The low levels of Li₄H₂¹³⁺ as a piece of the face-centred cubic lattice

Nuclei 1–6, of charges 3, 1, 3, 1, 3, 3, are fixed at (0,0,0), (0,1,1), (0,2,0), (1,1,2), (2,0,2) and (2,2,2), in units of 1/√2. An electron in ℝ³, at distances r₁, …, r₆ from them, has H = −½Δ − 3/r₁ − 1/r₂ − 3/r₃ − 1/r₄ − 3/r₅ − 3/r₆ in atomic units. Which levels lie below −8.405, and in what order?

Bounds are rounded outwards (lower ones down, upper ones up). Gaps come from the printed bounds.

The point group C₂v makes the sites within {1,3,5,6} and {2,4} equivalent. Its 4 symmetry sectors are named here by a function that belongs to each, about the centroid, (s) being the invariant one. The second level of (s) is called 2(s). One s orbital on each of the 6 sites spans 2×(s), (y), 2×(x+z) and (y(x+z)), and the 18 p orbitals span 5×(s), 4×(y), 5×(x+z) and 4×(y(x+z)).

The table gives the distances Rᵢⱼ and, from their unrounded values, the potential of the other charges Zⱼ and ⟨H⟩ (rounded up) in each nucleus's own 1s orbital.
site | to 1 | to 2 | to 3 | to 4 | to 5 | to 6 | Σ Zⱼ/Rᵢⱼ | 1s energy
1 | 0 | 1 | 1.41 | 1.73 | 2 | 2.45 | 6.42 | −10.9
2 | 1 | 0 | 1 | 1 | 1.73 | 1.73 | 10.5 | −8.77

By Birman–Schwinger, the levels below −(4.1)²/2 are as many as the eigenvalues above 4.1 of Σ ZᵢPᵢₙ/n, where Zᵢ is site i's charge and Pᵢₙ projects on its shell n of Sturmians (hydrogen orbitals with exponent 4.1) in the inner product of −½Δ + 8.405. Past shell N, replacing 1/n by 0 can only lower that count, and by 1/(N+1) only raise it. The larger count is finite once 14/(N+1) < 4.1, from N = 3 on. Interval arithmetic gives these numbers of levels in each sector, and of states in all:
N | (s) | (y) | (x+z) | (y(x+z)) | states | time
2 | ≥0 | ≥0 | ≥0 | ≥0 | ≥0 | 4 ms
3 | 0–6 | 0–5 | 0–6 | 0–5 | 0–22 | 20 ms
4 | 1–2 | 0–1 | 0–2 | 0–1 | 1–6 | 30 ms
6 | 1–2 | 1 | 1 | 1 | 4–5 | 80 ms
8 | 2 | 1 | 1 | 1 | 5 | 0.3 s
So exactly 5 states, not counting spin, lie below −8.405.

Moving the exponent from 4.1 until a count changes encloses each level E.
level | N=4 (90 ms) | N=8 (0.4 s) | N=12 (4.8 s) | functions | last gap/(−E)
1(s) | [−14.1, −9.8] | [−12.01, −11.59] | [−11.88, −11.73] | 1014 | 1%
2(s) | [−10.4, −6.5] | [−9.17, −8.70] | [−9.04, −8.89] | 1014 | 2%
1(y) | [−13.8, −7.7] | [−11.02, −10.18] | [−10.77, −10.50] | 936 | 3%
1(x+z) | [−14.0, −8.3] | [−11.69, −11.07] | [−11.5, −11.3] | 1014 | 2%
1(y(x+z)) | [−13.8, −6.7] | [−10.9, −9.8] | [−10.59, −10.27] | 936 | 3%
Of 9 pairs of levels in different sectors, these columns order 0, 7 and 8. N = 12 proves 1(s) < 1(x+z) < (1(y), 1(y(x+z)), overlapping) < 2(s).

The counts are also what Lehmann's method needs. If (H−λ)(H+8.405) is negative on the span of m independent trial functions of a sector, the top m of its counted levels lie above λ. With Ritz's upper bounds, even-tempered s, p, d and f Gaussians of that symmetry give
1(y) in [−10.65922, −10.65900] (197 functions, 10 s);
1(y(x+z)) in [−10.45640, −10.45622] (197 functions, 10 s).
Taking the better of each pair of bounds, 1(s) < 1(x+z) < 1(y) < 1(y(x+z)) < 2(s).

The first excitation, to 1(x+z), costs between 0.230 and 0.580.

With all lengths times 0.5, N = 12 gives 1(s) in [−20.173, −20.137], 1(x+z) in [−17.475, −17.405], 1(y) in [−15.149, −15.079], 1(y(x+z)) in [−12.96, −12.82] and 2(s) in [−12.522, −12.508]. So these levels have the same order at both sizes.